Ground-state energy of soft matter in 3 dimensions with the flat-topped repulsion exp(−r⁴)

Identical classical particles lie in 3 dimensions at mean density 1, with the pair energy v(r) = exp(−r⁴). They may coincide. Bound e₀, the infimum of the energy per particle e over all periodic configurations, with any cell and any number of particles in it.

Bounds are rounded outwards (lower ones down, upper ones up). Unless stated otherwise, gaps come from the printed bounds.

Poisson summation gives, for any smooth and rapidly falling radial h,
e = [ĥ(0) − h(0)]/2 + ½ Σ n (v − h)(r) + ½ Σ m ĥ(k),
where n is the mean number of partners at distance r, m ≥ 0 is the Bragg intensity at |k| > 0 (1 for each reciprocal vector of a lattice), and transforms use exp(−2πik·x). The first term is Cohn and Kumar's bound if h ≤ v and ĥ ≥ 0. Numerically v̂(0) = 3.850, and v̂ dips to −0.13 at k = 0.89, so h = v isn't allowed. The bcc crystal has its first Bragg shell at 1.122, and putting that at the dip would take (1.122/0.89)³ = 2.0 particles per site.

The best trial crystal from a wider scan, and four of its rivals, with each pair on a site costing v(0) = 1. Both v and e use the unrounded r, and e covers all shells, with the tail bounded.
crystal | per site | first three r (n) on other sites | v(r) | e, at most
fcc | 2 | 1.414 (24), 2 (12), 2.449 (48) | 0.0183, 1.13×10⁻⁷, <10⁻¹² | 0.7198
ideal hcp | 2 | 1.414 (24), 2 (12), 2.309 (4) | 0.0183, 1.13×10⁻⁷, <10⁻¹² | 0.7198
bcc | 2 | 1.375 (16), 1.587 (12), 2.245 (24) | 0.0281, 0.00175, 9.3×10⁻¹² | 0.7354
fcc | 3 | 1.619 (36), 2.289 (18), 2.804 (72) | 0.00104, 1.2×10⁻¹², <10⁻¹² | 1.019
ideal hcp | 3 | 1.619 (36), 2.289 (18), 2.644 (6) | 0.00104, 1.2×10⁻¹², <10⁻¹² | 1.019

A certificate of degree 3. With x = 0.6πr² and y = πk²/0.6, the transform takes x, x², x³ times e⁻ˣ to 1.5 − y, 3.75 − 5y + y², 13.125 − 26.25y + 10.5y² − y³ times 0.6^(−3/2) e⁻ʸ. So
h = (0.998 + 0.152x + 0.0975x² − 0.0405x³) e⁻ˣ has
ĥ = 0.6^(−3/2) (1.0600625 + 0.423625y − 0.32775y² + 0.0405y³) e⁻ʸ.
Interval arithmetic proves h ≤ v and ĥ ≥ 0. It's nearly tight at r = 0 (v = 1.000, h = 0.9980), r = 1.42 (v = 0.01715, h = 0.01700) and k = 0.95 (ĥ = 0.00032). With ĥ(0) = 2.2809 it gives e₀ ≥ 0.641.

Higher degrees, verified in the same way, with the best of five widths. Gaps are relative to the upper bound. The shells (uncertified) are the first with a weight over 0.001 in the relaxed optimum, the cheapest n, m ≥ 0 that obey Poisson's formula to that degree. No configuration need have them.
degree | x/πr² | r (n) | k (m) | lower bound | gap | seconds (for that width)
3 | 0.6 | 0 (0.84), 1.424 (27.4) | 0.948 (15) | 0.6466 | 10% | 0.05
7 | 0.6 | 0 (0.92), 1.422 (26), 2.39 (65.8) | 0.92 (13.6), 1.551 (35.1) | 0.6786 | 5.7% | 0.06
15 | 0.6 | 0 (0.93), 1.422 (25.9), 2.333 (48.9) | 0.917 (13.4), 1.505 (25.4) | 0.6821 | 5.2% | 0.08
27 | 1 | 0 (0.93), 1.422 (25.9), 2.33 (48.1) | 0.917 (13.4), 1.503 (24.9) | 0.6822 | 5.2% | 0.1
41 | 1 | 0 (0.93), 1.422 (25.9), 2.33 (48) | 0.917 (13.4), 1.502 (24.9) | 0.6822 | 5.2% | 0.3
So 0.6822 ≤ e₀ ≤ 0.7198.

The gap, from unrounded values, shell by shell in the best trial state:
shell | n or m | share of gap
r = 0 | 1 | under 0.1%
r = 1.414 | 24 | 0.8%
r = 2 | 12 | 30.1%
k = 0.866 | 8 | 33.0%
k = 1 | 6 | 27.5%
k = 1.414 | 12 | 4.4%
Farther shells supply 4.2%.

The last h also proves e₀ ≥ 1.1822ρ − 0.5 at every density ρ. If no two particles are closer than r₀, h ≤ v is only needed beyond it, and degree 41 gives e ≥ 0.6899 for r₀ = 0.1, e ≥ 0.7136 for r₀ = 0.2 and e ≥ 0.7548 for r₀ = 0.3. So no configuration that keeps all particles 0.3 apart can reach e₀.